²³Na in the p1/2–s1/2–d5/2 shell model with a Gaussian force, spin 5/2

²³Na is modelled as five protons and six neutrons outside an inert ¹²C core, in the finite basis of the orbits 0p1/2, 1s1/2 and 0d5/2 at ε = 0, 3.1 and 3.9 MeV. They interact only through the force v exp(−r₁₂²/b²), for oscillator orbitals of length b, with v = −36, −24, 12 and 60 MeV in triplet-even, singlet-even, triplet-odd and singlet-odd states. Bound E, the lowest of the 1,151 levels with spin I = 5/2 and either parity.

Bounds are rounded outwards (lower ones down, upper ones up). Gaps come from the printed numbers, and each set of other percentages is rounded to sum to 100%, counting any unlisted rest.

Diagonal elements of the interaction V, in MeV:
p1/2–p1/2, J = 0, 1: −0.86, −2.22
p1/2–s1/2, J = 0, 1: −3.46, −0.91 (T = 0) and 0.84, −0.21 (T = 1)
p1/2–d5/2, J = 2, 3: −2.51, −2.14 (T = 0) and 0.61, −0.91 (T = 1)
s1/2–s1/2, J = 0, 1: −1.95, −2.93
s1/2–d5/2, J = 2, 3: 0.56, −2.78 (T = 0) and −0.89, 0.56 (T = 1)
d5/2–d5/2, J = 0…5: −1.64, 0.65, −0.30, −0.67, −0.03, −2.82
Between J = 0 pairs in p1/2, s1/2, d5/2, V ≈ [−0.86, −0.31, −1.58; −0.31, −1.95, −0.64; −1.58, −0.64, −1.64].

Average over all determinants of protons (p1/2)² (s1/2)² (d5/2)¹, neutrons (p1/2)² (s1/2)² (d5/2)². Pair counts times means of the unrounded V, isospin 0 then 1, are 3·(−2.224) + 3·(−0.855) for p1/2–p1/2, 4·(−1.547) + 12·0.053 for p1/2–s1/2, 3·(−2.295) + 9·(−0.278) for p1/2–d5/2, 3·(−2.930) + 3·(−1.953) for s1/2–s1/2, 3·(−1.390) + 9·(−0.046) for s1/2–d5/2 and (7/6)·(−1.608) + (11/6)·(−0.229) for d5/2–d5/2. With Σε = 24.1, this centroid, taken without regard to spin, is −21.60.

H is the sum over 55 pairs of V + (ε₁ + ε₂)/10, whose lowest eigenvalues, with their (J, T), are at least −3.372 (1⁺, 0), −3.155 (0⁻, 0), −2.763 (0⁺, 1) and −2.472 (3⁺, 0). So E ≥ 55·(−3.372) ≥ −185.46. By Sasaki's bound one pair state holds at most (11 − 1)/2 = 5 pairs, so filling the multiplets gives E ≥ 15·(−3.372) + 5·(−3.155) + 15·(−2.763) + 20·(−2.472) ≥ −157.24.

Minimizing ⟨H⟩ over two-body density matrices that obey necessary conditions gives a lower bound. Coupled to good angular momentum, the matrix has 30 entries, with ⟨I²⟩ = 35/4 (which fixes the spin only on average) and ⟨T²⟩ ≥ 3/4. D, Q and G require ⟨O†O⟩ ≥ 0 for O = aa, a†a† and a†a, and T1 and T2 require ⟨O†O + OO†⟩ ≥ 0 for a†a†a† and a†a†a, in blocks labelled by the rank, parity and isospin of O. Where a row's optimum clearly violates a block not yet imposed, one is named.
conditions | blocks, largest size | E ≥ | gap | violated eigenvalue | time
D | 16, 3 | −139.55 | 2278% | G(1⁺, 0): −7.0 | 20 ms
DQ | 32, 3 | −92.92 | 1338% | G(1⁺, 0): −3.5 | 40 ms
DG | 36, 3 | −34.77 | 166% | Q(1⁺, 0): −0.19 | 40 ms
DQG | 52, 3 | −33.73 | 145% | T2(3/2⁺, 1/2): −0.18 | 50 ms
+T1 | 75, 8 | −32.05 | 111% | T2(3/2⁺, 1/2): −0.11 | 90 ms
+T2 | 102, 24 | −29.25 | 54% | – | 0.2 s
From above, diagonalization in the better parity sector (2,464 states, 0.3 s) gives −26.56. So −29.25 ≤ E ≤ −26.56 MeV, with the lower bound from the +T2 row, whose own certificate isn't printed. Gaps to that upper bound are shares of 4.96 MeV, the trial state's gain below the centroid.

In the trial state, the DQG certificate's squares make up its gap of 7.17 MeV (G 84%, D 10%, Q 6%). Of its 20 G blocks, these matter most. Listed, from unrounded values, are the lowest eigenvalue at the DQ optimum, the MeV lost if the block is dropped, its squares' value in the trial state, and the main transitions in its leading square.
block | eigenvalue | loss | value | transitions
(1⁺, 1) | −1.52 | 6.6 | 2.15 | 44% d5/2→d5/2, 41% s1/2→s1/2, 15% p1/2→p1/2
(3⁺, 1) | −0.37 | 1.4 | 1.70 | 41% d5/2→d5/2, 41% d5/2→s1/2, 18% s1/2→d5/2
(3⁺, 0) | −2.07 | 1.1 | 0.45 | 64% d5/2→d5/2, 26% d5/2→s1/2, 10% s1/2→d5/2
(1⁺, 0) | −3.50 | 0.94 | 0.28 | 59% p1/2→p1/2, 33% d5/2→d5/2, 8% s1/2→s1/2
(3⁻, 0) | −1.83 | 0.74 | 0.51 | 80% d5/2→p1/2, 20% p1/2→d5/2
(0⁺, 1) | −1.01 | 0.45 | 0.31 | 70% p1/2→p1/2, 27% d5/2→d5/2
(0⁻, 1) | −0.74 | 0.11 | 0.08 | 82% s1/2→p1/2, 18% p1/2→s1/2
(2⁻, 1) | −0.33 | 0.045 | 0.42 | 89% d5/2→p1/2, 11% p1/2→d5/2

The orbits' occupations (uncertified), and the number of pairs in the fullest J = 0 isotriplet:
optimum | p1/2 | s1/2 | d5/2 | pairs
DQ | 2.43 | 2.00 | 6.57 | 24.29
DQG | 3.50 | 2.47 | 5.03 | 3.54
+T1 | 3.55 | 3.01 | 4.43 | 3.47
+T2 | 3.70 | 3.33 | 3.97 | 3.02
diagonalization | 3.82 | 3.30 | 3.88 | 2.93

The lowest level of each of these spins, with the same H, has these two lower bounds and upper bound:
I | DQG | +T2 | E ≤
1/2 | −33.65 | −29.41 | −25.01
3/2 | −33.71 | −29.40 | −25.48
5/2 | −33.73 | −29.25 | −26.56
7/2 | −33.66 | −28.99 | −25.64
9/2 | −33.54 | −28.61 | −25.06
11/2 | −33.34 | −28.08 | −24.08
13/2 | −33.05 | −27.36 | −25.39
These figures can't order I = 1/2, 3/2, 7/2, 9/2, 11/2 or 13/2 against I = 5/2.